Frustrating spins 1/2 on a ring of 4 linked triangles

All 12 sites have spin s = 1/2. H = Σ J Sᵢ·Sⱼ over 16 bonds:
J = 3 on 1–2, 2–3, 4–5, 5–6, 7–8, 8–9, 10–11, 11–12
J = −1 on 1–12, 3–4, 6–7, 9–10
J = x on 1–3, 4–6, 7–9, 10–12
As x rises from 0, bound the first point x* at which the ground state's total spin changes.

Bounds are rounded outwards (lower ones down, upper ones up), and the intercepts and slopes of the states' lines are rounded up. Percentages come from the printed bounds.

Write H = A + xB. For x ≤ 0, Lieb–Mattis applies to the sublattices {1,3,4,6,7,9,10,12} and {2,5,8,11}, of spins 8×1/2 = 4 and 4×1/2 = 2, so S = 2. Let E be the lowest energy with S = 2, and F that of the other 6 sectors. Certified diagonalization (<0.1 s) gives, at x = 0:
S | multiplets | energy ≥ | slope ⟨B⟩ ≤
0 | 132 | −12.154 | 0.961
1 | 297 | −12.145 | 0.965
2 | 275 | −12.518 | 0.997
3 | 154 | −8.265 | 0.998
4 | 54 | −3.933 | 0.999
5 | 11 | 0.499 | 1.001
The one sector left out has energy ≥ 4.999.

Split B into solvable pieces:
  S₁·S₃ ≥ −(1/2)×(1/2 + 1) = −0.75; likewise S₄·S₆, S₇·S₉ and S₁₀·S₁₂
So B ≥ −4×0.75 = −3. By Weyl, F ≥ −12.154 − 3x while E's state at x = 0 gives E ≤ −12.517 + 0.997x, so x* ≥ 0.363/3.997 ≥ 0.0908.

E and F are concave, so they lie above their chords and below their states' lines ⟨A⟩ + x⟨B⟩. The spin holds while one of E's lines is under F's chords, and has changed once one of F's lines is under E's chords. A coarse scan first finds the spin changed at x = 3, so start there.
x = 3: E ≥ −9.604 with line −10.745 + 0.381x, and F ≥ −9.833 (S = 0) with line −9.104 − 0.242x.
  −12.517 + 0.997x minus F's chord is −0.363 at 0 and 0.307 at 3, so x* ≥ 3×0.363/0.67 ≥ 1.62.
  −9.104 − 0.242x minus E's chord is 3.414 at 0 and −0.226 at 3, so x* ≤ 3×3.414/3.64 ≤ 2.82.
x = 2: E ≥ −10.529 with line −12.505 + 0.989x, and F ≥ −10.33 (S = 0) with line −11.937 + 0.805x.
  [0, 2] is safe: at worst, at 2, −10.527 < −10.330.
  −12.505 + 0.989x minus F's chord is −0.197 at 2 and 0.295 at 3, so x* ≥ 2 + 1×0.197/0.492 ≥ 2.40.
  −9.104 − 0.242x minus E's chord is 0.941 at 2 and −0.226 at 3, so x* ≤ 2 + 1×0.941/1.167 ≤ 2.81.
x = 2.5: E ≥ −10.038 with line −12.463 + 0.971x, and F ≥ −9.972 (S = 0) with line −11.437 + 0.587x.
  [2, 2.5] is safe: at worst, at 2.5, −10.035 < −9.972.
  −12.463 + 0.971x minus F's chord is −0.0635 at 2.5 and 0.283 at 3, so x* ≥ 2.5 + 0.5×0.0635/0.3465 ≥ 2.59.
  −11.437 + 0.587x minus E's chord is 0.0685 at 2.5 and −0.072 at 3, so x* ≤ 2.5 + 0.5×0.0685/0.1405 ≤ 2.75.
x = 2.7: E ≥ −9.846 with line −12.386 + 0.942x, and F ≥ −9.872 (S = 0) with line −10.933 + 0.394x.
  −12.463 + 0.971x minus F's chord is −0.0635 at 2.5 and 0.0307 at 2.7, so x* ≥ 2.5 + 0.2×0.0635/0.0942 ≥ 2.634.
  −10.933 + 0.394x minus E's chord is 0.09 at 2.5 and −0.0232 at 2.7, so x* ≤ 2.5 + 0.2×0.09/0.1132 ≤ 2.660.
x = 2.65: E ≥ −9.8932 with line −12.416 + 0.9521x, and F ≥ −9.8931 (S = 0) with line −11.0892 + 0.4514x.
  −12.416 + 0.9521x minus F's chord is −0.06375 at 2.5 and 0.000165 at 2.65, so x* ≥ 2.5 + 0.15×0.06375/0.063915 ≥ 2.6496.
  −11.0892 + 0.4514x minus E's chord is 0.00021 at 2.65 and −0.02442 at 2.7, so x* ≤ 2.65 + 0.05×0.00021/0.02463 ≤ 2.6505.

So 2.6496 ≤ x* ≤ 2.6505. The width is 0.034% of the lower end, and Weyl's bound reached 3.4% of that end. Classical spins start to cant near 1.50. Further diagonalization finds a ground state with S = 0 at x = 2.66, 3, 5 and 10.